Rydberg blockade on a 14-site patch of the square lattice, at detuning Δ = 0

14 atoms sit on a square grid of spacing 1 (dots are empty):
  .  .  1  .  .
  2  3  4  5  6
  7  8  .  .  .
  9 10 11 12 13
  .  . 14  .  .
A radius of 2.1 blockades 36 pairs. No such pair may be doubly excited. In units of half the Rabi frequency, H = −Σ σˣᵢ − Δk on the allowed configurations, where k counts excited atoms and Δ = 0. Bound the lowest energy E₀.

Bounds, including those on Hψ/ψ, ⟨k⟩ and the cliques' levels, are rounded outwards (lower ones down, upper ones up). Widths come from the printed bounds.

Keeping the blockade only inside the cliques {1,3,4,5}, {2,7,8,9}, {6,13}, {10,11,12,14} enlarges the space, which can only lower the energy. Each clique is then a superatom whose drive grows as √size, with lowest level −√4 = −2 and −√2 > −1.415, so E₀ ≥ −3×2 − 1.415 = −7.415.

Off-diagonal elements are ≤ 0, so E₀ ≥ min Hψ/ψ for any ψ > 0 (Barta). The N(k) configurations with k excitations leave at most F(k) atoms free to be excited. Take ψ = 0.5ᵏ. Then Hψ/ψ (last column) is lowest for an excited set that leaves the most free:
k | N | such a set | its free atoms | F | −k/0.5 − 0.5F ≥
0 | 1 | {} | {1…14} | 14 | −7
1 | 14 | {1} | {2,6…14} | 10 | −7
2 | 55 | {1,6} | {2,7…12,14} | 8 | −8
3 | 70 | {1,2,6} | {10,11,12,14} | 4 | −8
4 | 26 | {1,2,6,10} | {} | 0 | −8
So this ψ gives E₀ ≥ −8.00. From above, ψ = 0.5ᵏ weights the rows by N×0.25ᵏ ≈ 1, 3.50, 3.44, 1.09, 0.102. The unrounded weights give ⟨k⟩ ≥ 1.539, so E₀ ≤ −(2/0.5)⟨k⟩ ≤ −6.15.

Now let ψ be any function of k. Barta gives E₀ ≥ −7.69 if every ratio r(k) = ψ(k+1)/ψ(k) has F(k)r(k) ≤ 7.69 − k/r(k−1). Rounding each down:
  r(0) = 7.69/14 → 0.5492
  r(1) = (7.69 − 1/0.5492)/10 → 0.5869
  r(2) = (7.69 − 2/0.5869)/8 → 0.5352
  r(3) = (7.69 − 3/0.5352)/4 → 0.5211
and finally 7.69 − 4/0.5211 ≈ 0.014 ≥ 0. This is a tridiagonal eigenproblem with squared off-diagonals (k+1)F(k) = 14, 20, 24, 16. Rayleigh's upper bound replaces F(k) by its mean (k+1)N(k+1)/N(k), giving 14, 2²×55/14 ≈ 15.7, 3²×70/55 ≈ 11.5, 4²×26/70 ≈ 5.94.

Or each excited atom brings its own factor:
atoms | neighbours | factor | true occupation ≈
1, 14 | 1: {3,4,5} | 0.54 | 0.27
6, 13 | 6: {4,5,13} | 0.71 | 0.21
2, 9 | 2: {3,4,7,8,9} | 0.52 | 0.13
5, 12 | 5: {1,3,4,6,12} | 0.54 | 0.08
7 | 7: {2,3,8,9,10} | 0.52 | 0.11
3, 10 | 3: {1,2,4,5,7,8,10} | 0.45 | 0.05
4, 11 | 4: {1,2,3,5,6,8,11} | 0.45 | 0.04
8 | 8: {2,3,4,7,9,10,11} | 0.43 | 0.07
Of the 166 configurations, none is worse than the first of these three:
  {1,8,14} excited, {6,13} free: −2/0.54 − 1/0.43 − 2×0.71 ≥ −7.450
  {1,6,8,12} excited, none free: −2/0.54 − 1/0.71 − 1/0.43 ≥ −7.438
  {1,6,8,14} excited, none free: −2/0.54 − 1/0.71 − 1/0.43 ≥ −7.438
So E₀ ≥ −7.450, against −8.00 with one factor.

Barta's and Rayleigh's bounds, each optimized separately, with parameters counted after symmetry and widths relative to the 6.3843 that driving provably gains:
  ψ(k), from the two tridiagonal eigenvalues (4 parameters): [−7.6886, −6.1901], 23%
  a factor per excited atom (8 parameters): [−7.3908, −6.3534], 16%
  × a function of k (11 parameters): [−6.8253, −6.3614], 7.3%
  × a factor per free atom (18 parameters): [−6.4810, −6.3829], 1.5%
  × pair factors at distance 2 in the blockade graph (35 parameters): [−6.4252, −6.3840], 0.65%
  eigenvector (all 166 configurations): [−6.3844, −6.3843]

Eigenvectors also give E₀ ≥ −5.97 at Δ = −0.25 and −6.8409 at 0.25. By concavity in Δ, the ground state's ⟨k⟩ lies between 4(6.3843 − 5.97) = 1.6572 and 4(6.8409 − 6.3843) = 1.8264.